A sum of squares for an Ising model with transverse fields on some sites on a tetrahedron

Each site has a spin ½ with Pauli matrices X, Y, Z, and a string is a product of these. Enclose the lowest eigenvalue E₀ of
  (a) H = −4Z₁Z₂ − Z₁Z₃ − Z₁Z₄ − 4Z₂Z₃ − 4Z₂Z₄ − 4Z₃Z₄ − 2X₂ − 2X₄
  (b) H = −Z₁Z₂ − 4Z₁Z₃ − Z₁Z₄ − Z₂Z₃ − 2Z₂Z₄ − Z₃Z₄ − 4X₁
  (c) H = 2Z₁Z₂ + 2Z₁Z₃ + 2Z₁Z₄ + 2Z₂Z₃ + 2Z₂Z₄ + 2Z₃Z₄ − X₃

Bounds are rounded outwards (lower ones down, upper ones up). Unless stated otherwise, percentages come from the rounded numbers as printed.

(a) Giving each term its own lowest eigenvalue, E₀ ≥ −22. The aim is to write the energy as a constant plus squares A†A, whose means cannot be negative. In A†A, two strings with real coefficients leave a cross term only if they commute, and a relative factor i reverses that. Take
  A₁ = 5 − 2Z₁Z₂ − 3Z₂Z₃ − X₂
    A₁² = 39 − 20Z₁Z₂ − 30Z₂Z₃ − 10X₂ + 12Z₁Z₃
  A₂ = 2Z₂ + 2Z₃ − 4Z₄ + iY₄
    A₂†A₂ = 25 + 8Z₂Z₃ − 16Z₂Z₄ − 16Z₃Z₄ − 8X₄
Let W = 4A₁² + 5A₂†A₂, and compare it with the energy term by term:
operator | coefficient in W | in 20H
Z₁Z₂ | 4·(−20) = −80 | −80
Z₁Z₃ | 4·12 = 48 | −20
Z₁Z₄ | 0 | −20
Z₂Z₃ | 4·(−30) + 5·8 = −80 | −80
Z₂Z₄ | 5·(−16) = −80 | −80
Z₃Z₄ | 5·(−16) = −80 | −80
X₂ | 4·(−10) = −40 | −40
X₄ | 5·(−8) = −40 | −40
1 | 4·39 + 5·25 = 281 | 0
So 20H = W − 281 − 68Z₁Z₃ − 20Z₁Z₄. As ⟨W⟩ ≥ 0 and no string's mean exceeds 1 in size, E₀ ≥ (−281 − 68 − 20)/20 = −18.45.

For an upper bound, start from the uniform mixture with Z₁Z₂ = Z₂Z₄ = Z₃Z₄ = 1. With c = cos θ and s = sin θ, U = exp(iθG/2) has U†PU = cP + i·sPG if P anticommutes with G. Apply U in turn for
  G = Z₂Y₄, c₁ = 40/41, s₁ = −9/41
  G = Z₁Y₂, c₂ = 40/41, s₂ = −9/41
Only products of the fixed strings have nonzero means in the starting state, so ⟨Z₁Z₂⟩ = ⟨Z₂Z₃⟩ = c₂ = 40/41, ⟨Z₁Z₃⟩ = 1, ⟨Z₁Z₄⟩ = ⟨Z₃Z₄⟩ = c₁ = 40/41, ⟨Z₂Z₄⟩ = c₁c₂ = 1600/1681, ⟨X₂⟩ = −s₂ = 9/41, ⟨X₄⟩ = −s₁ = 9/41. This gives ⟨H⟩ = −4·(40/41) − 1 − 40/41 − 4·(40/41) − 4·(1600/1681) − 4·(40/41) − 2·(9/41) − 2·(9/41) ≤ −18.3682.

Hence −18.45 ≤ E₀ ≤ −18.3682, a gap of 0.45% of the trial energy's depth below the spectrum's mean (at 0). Numerically (uncertified) E₀ ≈ −18.3872, so the lower bound has 77% of the slack. Of the unrounded lower bound's slack in the ground state, in shares rounded to add up, the squares in turn hold 11%, 50%, and the leftover terms 39%.

(b) Term by term, E₀ ≥ −14. H is unchanged by the site permutation (2 4). Average the ground state over the group that this generates, and write ≃ between operators that then have equal means. Then H ≃ −2Z₁Z₂ − 4Z₁Z₃ − 2Z₂Z₃ − 2Z₂Z₄ − 4X₁. Take
  A₁ = 4Z₁ − Z₂ − 2Z₃ − 2iY₁
    A₁†A₁ = 25 − 8Z₁Z₂ − 16Z₁Z₃ − 16X₁ + 4Z₂Z₃
Let W = A₁†A₁:
operator | in W | in 4H
Z₁Z₂ | −8 | −8
Z₁Z₃ | −16 | −16
Z₂Z₃ | 4 | −8
Z₂Z₄ | 0 | −8
X₁ | −16 | −16
1 | 25 | 0
So 4H ≃ W − 25 − 12Z₂Z₃ − 8Z₂Z₄. Thus E₀ ≥ (−25 − 12 − 8)/4 = −45/4 = −11.25.

For an upper bound, take these blocks side by side (unnormalized, with Z = 1 on ↑):
  3|↑↑⟩ + |↓↑⟩ on sites 1 and 3, with ⟨X₁⟩ = 3/5, ⟨Z₁⟩ = ⟨Z₁Z₃⟩ = 4/5, ⟨Z₃⟩ = 1
  |↑↑⟩ on sites 2 and 4, with ⟨Z₂⟩ = ⟨Z₄⟩ = ⟨Z₂Z₄⟩ = 1
A term's mean is the product of its parts' means in the blocks. This gives ⟨H⟩ = −4/5 − 4·(4/5) − 4/5 − 1 − 2 − 1 − 4·(3/5) = −56/5 = −11.2.

Hence −11.25 ≤ E₀ ≤ −11.2, a gap of 0.45% of the trial energy's depth below the spectrum's mean (at 0). Numerically E₀ ≈ −11.2111, so the lower bound has 78% of the slack.

(c) Term by term, E₀ ≥ −13. H is unchanged by the site permutations (1 2 4) and (1 2). Average the ground state over the group that these generate, and write ≃ between operators that then have equal means. Then H ≃ 6Z₁Z₂ + 6Z₁Z₃ − X₃. Take
  A₁ = 2Z₁ + 2Z₂ + 2Z₃ + 2Z₄ − iY₃
    A₁†A₁ = 17 + 8Z₁Z₂ + 8Z₁Z₃ + 8Z₁Z₄ + 8Z₂Z₃ + 8Z₂Z₄ + 8Z₃Z₄ − 4X₃ ≃ 17 + 24Z₁Z₂ + 24Z₁Z₃ − 4X₃
Let W = A₁†A₁:
operator | in W | in 4H
Z₁Z₂ | 24 | 24
Z₁Z₃ | 24 | 24
X₃ | −4 | −4
1 | 17 | 0
So 4H ≃ W − 17. As ⟨W⟩ ≥ 0, E₀ ≥ −17/4 = −4.25.

For an upper bound, take these blocks side by side:
  |↓↑⟩ + 4|↓↓⟩ on sites 1 and 3, with ⟨Z₁⟩ = −1, ⟨X₃⟩ = 8/17, ⟨Z₃⟩ = −15/17, ⟨Z₁Z₃⟩ = 15/17
  |↑↑⟩ on sites 2 and 4, with ⟨Z₂⟩ = ⟨Z₄⟩ = ⟨Z₂Z₄⟩ = 1
This gives ⟨H⟩ = 2·(−1) + 2·(15/17) + 2·(−1) + 2·(−15/17) + 2 + 2·(−15/17) − 8/17 = −72/17 ≤ −4.2352.

Hence −4.25 ≤ E₀ ≤ −4.2352, a gap of 0.35% of the trial energy's depth below the spectrum's mean (at 0). Numerically E₀ ≈ −4.2361, so the lower bound has 94% of the slack.